Ground state of a quantum graph with three independent loops and four Dirichlet ends

The wires are AB, AJ, BC, CD, CF, DE, DG, EJ, FH, FI, HJ, HK, IK, IL, AO, BO, EO, KO of length 1. On each, the Hamiltonian is −d²/dx². At an end marked O, ψ = 0. At the vertices A to L, ψ is continuous and its outgoing slopes add up to zero. Bound the lowest level λ₁.

Bounds are rounded outwards (lower ones down, upper ones up), and the tabulated energies are rounded up. Gaps come from the printed bounds.

The total length is 18, and cutting DG or IL would isolate a part from O, so rearrangement onto an interval with one free end gives λ₁ ≥ π²/1296 ≥ 0.00761.

The torsion function w solves −w″ = 1. Its vertex values, named after the vertices, obey Σ(own − neighbour's)/ℓ = Σℓ/2, summed over a vertex's wires, of lengths ℓ:

6A − 2B − 2J = 3
−2A + 6B − 2C = 3
−2B + 6C − 2D − 2F = 3
−2C + 6D − 2E − 2G = 3
−2D + 6E − 2J = 3
−2C + 6F − 2H − 2I = 3
−2D + 2G = 1
−2F + 6H − 2J − 2K = 3
−2F + 6I − 2K − 2L = 3
−2A − 2E − 2H + 6J = 3
−2H − 2I + 6K = 3
−2I + 2L = 1

So (A, B, C, D, E, F, G, H, I, J, K, L) = (156, 167, 276, 281, 194, 311, 304, 277, 311, 232, 219, 334)/46.

wire | ℓ | w, with x from the first end | maximum | ∫w | ∫w²
AB | 1 | 78/23 + 17x/23 − x²/2 | 3.664 at x = 17/23 | 3.594 | 12.92
AJ | 1 | 78/23 + 99x/46 − x²/2 | 116/23 at J | 4.301 | 18.73
BC | 1 | 167/46 + 66x/23 − x²/2 | 6 at C | 4.899 | 24.47
CD | 1 | 6 + 14x/23 − x²/2 | 6.185 at x = 14/23 | 6.138 | 37.67
CF | 1 | 6 + 29x/23 − x²/2 | 311/46 at F | 6.464 | 41.83
DE | 1 | 281/46 − 32x/23 − x²/2 | 281/46 at D | 5.246 | 27.82
DG | 1 | 281/46 + x − x²/2 | 152/23 at G | 6.442 | 41.52
EJ | 1 | 97/23 + 61x/46 − x²/2 | 116/23 at J | 4.714 | 22.28
FH | 1 | 311/46 − 11x/46 − x²/2 | 311/46 at F | 6.475 | 41.97
FI | 1 | 311/46 + x/2 − x²/2 | 6.886 at x = 1/2 | 6.844 | 46.84
HJ | 1 | 277/46 − 11x/23 − x²/2 | 277/46 at H | 5.616 | 31.62
HK | 1 | 277/46 − 35x/46 − x²/2 | 277/46 at H | 5.475 | 30.11
IK | 1 | 311/46 − 3x/2 − x²/2 | 311/46 at I | 5.844 | 34.49
IL | 1 | 311/46 + x − x²/2 | 167/23 at L | 7.094 | 50.35
AO | 1 | 78/23 − 133x/46 − x²/2 | 78/23 at A | 1.779 | 4.12
BO | 1 | 167/46 − 72x/23 − x²/2 | 167/46 at B | 1.899 | 4.70
EO | 1 | 97/23 − 171x/46 − x²/2 | 97/23 at E | 2.192 | 6.29
KO | 1 | 219/46 − 98x/23 − x²/2 | 219/46 at K | 2.464 | 7.96

For a positive function, the least value of −w″/w is a lower bound (Barta), so λ₁ ≥ 1/max w ≥ 0.1377. As a trial state, w gives λ₁ ≤ ∫w/∫w² ≈ 87.48/485.7, at most 0.1802.

Grounding one more vertex (ψ = 0 there) gives a lowest level of at most λ₂. The new torsion function peaks at 63/10 for A, 6.099 for B, 4.511 for C, 5.584 for D, 5.977 for E, 3.909 for F, 6.369 for G, 4.499 for H, 4.937 for I, 5.267 for J, 5.281 for K and 5.679 for L. With F grounded it has A = 7701/3766, B = 7317/3766, C = 8601/3766, D = 12837/3766, E = 1363/538, G = 7360/1883, H = 3760/1883, I = 7153/3766, J = 10137/3766, K = 3387/1883, L = 4518/1883 and peaks at G, so Barta gives λ₂ ≥ 0.255.

The energy of w is 87.48/485.7 ≈ 0.1801, and its variance is 18/485.7 − 0.1801² ≈ 0.00462. Temple's bound is 0.1801 − 0.00462/(0.255 − 0.1801), so λ₁ ≥ 0.1184, no better than Barta's 0.1377. Each further step solves −v″ = w and replaces w by v. The table gives its energy and variance, and Temple's bound both with λ₂ ≥ 0.255 and with λ₂ ≥ 0.507, which an exact count of levels proves.

step | upper | variance | lower, with 0.255 | with 0.507 | smaller gap/upper | time so far
1 | 0.18011 | 0.00462 | 0.1184 | 0.1659 | 7.9% | <1 ms
2 | 0.177821 | 6.14×10⁻⁵ | 0.17702 | 0.17763 | 0.11% | 3 ms
3 | 0.177719 | 3.9×10⁻⁶ | 0.177668 | 0.177707 | 0.0068% | 5 ms
4 | 0.17771031 | 3.72×10⁻⁷ | 0.1777054 | 0.1777091 | 0.00068% | 9 ms